Temple's inequality for a hindered plane rotor

(a) A plane rotor has H = −d²/dθ² + V with V = −(1/5) cos 2θ − (1/20) cos 3θ, on 2π-periodic functions and in units of its rotational constant. E₀ is its lowest energy among states odd in θ. Enclose E₀ from the mean and variance of H in simple states, with a proved bound on the next level.
(b) As in (a), with V = −(1/2) cos 2θ − (1/20) cos 3θ.
(c) As in (a), with V = −cos 2θ − (1/20) cos 3θ.

Bounds are rounded outwards (lower ones down, upper ones up). Gaps and percentages come from the rounded numbers as printed.

(a) Writing ψ = f(θ) sin θ turns H into −∇² + V on f, where ∇²f = f″ + 2f′ cot θ, with weight sin²θ, and V gains the constant 1. With c = cos θ ∈ [−1, 1] and the constant 1 included, V = −c³/5 − 2c²/5 + 3c/20 + 6/5.

Let E₁ be the next level in this sector. Without V, level n is n(n + 2). Since
  V − 3/4 = −c³/5 − 2c²/5 + 3c/20 + 9/20 = (1/5)(1 − c)(c + 3/2)² ≥ 0
min–max gives E₁ ≥ 3 + 3/4 = 15/4.

If E₁ ≥ ρ, then (H − E₀)(H − ρ) ≥ 0, so a state of mean energy η < ρ and variance σ² gives Temple's bounds η − σ²/(ρ − η) ≤ E₀ ≤ η. Take ρ = 15/4.

For f = 1, (H − 6/5)f = −c³/5 − 2c²/5 + 3c/20. Averaging over the normalized measure, ⟨cⁿ⁺²⟩/⟨cⁿ⟩ = (n + 1)/(n + 4) and odd moments vanish, so ⟨c²⟩ = 1/4, ⟨c⁴⟩ = 1/8 and ⟨c⁶⟩ = 5/64. Then
  (f, (H − 6/5)f) = ⟨−c³/5 − 2c²/5 + 3c/20⟩ = −1/10
  ‖(H − 6/5)f‖² = ⟨c⁶/25 + 4c⁵/25 + c⁴/10 − 3c³/25 + 9c²/400⟩ = 1/320 + 1/80 + 9/1600 = 17/800
so η = 6/5 − 1/10 = 11/10 and σ² = 17/800 − (1/10)² = 9/800. Thus E₀ ≥ 11/10 − (9/800)/(15/4 − 11/10) = 2323/2120 > 1.0957.

So 1.0957 ≤ E₀ ≤ 1.1000, a gap of 0.32% of the height above the bottom of the well (1.35). Numerically (uncertified) E₀ ≈ 1.09848. On the same scale the lower bound misses it by 0.21%, and the upper by 0.11%. By Eckart's inequality this state has a squared overlap of at least (ρ − η)/(ρ − E₀) ≥ (53/20)/(15/4 − 1.0957) ≥ 0.9983 with the true one.

(b) With c = cos θ ∈ [−1, 1] and the constant 1 included, V = −c³/5 − c² + 3c/20 + 3/2.

Without V, level n is n(n + 2). Since
  V − 9/20 = −c³/5 − c² + 3c/20 + 21/20 = (1 − c)[(c + 1)(c/5 + 1) + 1/20] ≥ 0
min–max gives E₁ ≥ 3 + 9/20 = 69/20.

Take ρ = 69/20.

For f = 1, (H − 3/2)f = −c³/5 − c² + 3c/20. Averaging over the normalized measure, ⟨cⁿ⁺²⟩/⟨cⁿ⟩ = (n + 1)/(n + 4) and odd moments vanish, so ⟨c²⟩ = 1/4, ⟨c⁴⟩ = 1/8 and ⟨c⁶⟩ = 5/64. Then
  (f, (H − 3/2)f) = ⟨−c³/5 − c² + 3c/20⟩ = −1/4
  ‖(H − 3/2)f‖² = ⟨c⁶/25 + 2c⁵/5 + 47c⁴/50 − 3c³/10 + 9c²/400⟩ = 1/320 + 47/400 + 9/1600 = 101/800
so η = 3/2 − 1/4 = 5/4 and σ² = 101/800 − (1/4)² = 51/800. Thus E₀ ≥ 5/4 − (51/800)/(69/20 − 5/4) = 2149/1760 > 1.2210.

So 1.2210 ≤ E₀ ≤ 1.2500, a gap of 1.6% of the height above the bottom of the well (1.79). Numerically (uncertified) E₀ ≈ 1.24168. On the same scale the lower bound misses it by 1.2%, and the upper by 0.46%. By Eckart's inequality this state has a squared overlap of at least (ρ − η)/(ρ − E₀) ≥ (11/5)/(69/20 − 1.221) ≥ 0.986 with the true one.

(c) With c = cos θ ∈ [−1, 1] and the constant 1 included, V = −c³/5 − 2c² + 3c/20 + 2.

Without V, level n is n(n + 2). Since
  V + 1/20 = −c³/5 − 2c² + 3c/20 + 41/20 = (1 − c)[(c + 1)(c/5 + 2) + 1/20] ≥ 0
min–max gives E₁ ≥ 3 − 1/20 = 59/20.

Take ρ = 59/20.

For f = 1, (H − 2)f = −c³/5 − 2c² + 3c/20. Averaging over the normalized measure, ⟨cⁿ⁺²⟩/⟨cⁿ⟩ = (n + 1)/(n + 4) and odd moments vanish, so ⟨c²⟩ = 1/4, ⟨c⁴⟩ = 1/8 and ⟨c⁶⟩ = 5/64. Then
  (f, (H − 2)f) = ⟨−c³/5 − 2c² + 3c/20⟩ = −1/2
  ‖(H − 2)f‖² = ⟨c⁶/25 + 4c⁵/5 + 197c⁴/50 − 3c³/5 + 9c²/400⟩ = 1/320 + 197/400 + 9/1600 = 401/800
so η = 2 − 1/2 = 3/2 and σ² = 401/800 − (1/2)² = 201/800. Thus E₀ ≥ 3/2 − (201/800)/(59/20 − 3/2) = 1539/1160 > 1.326.

So 1.326 ≤ E₀ ≤ 1.500, a gap of 6.9% of the height above the bottom of the well (2.52). Numerically (uncertified) E₀ ≈ 1.4665. On the same scale the lower bound misses it by 5.6%, and the upper by 1.3%. By Eckart's inequality this state has a squared overlap of at least (ρ − η)/(ρ − E₀) ≥ (29/20)/(59/20 − 1.326) ≥ 0.89 with the true one.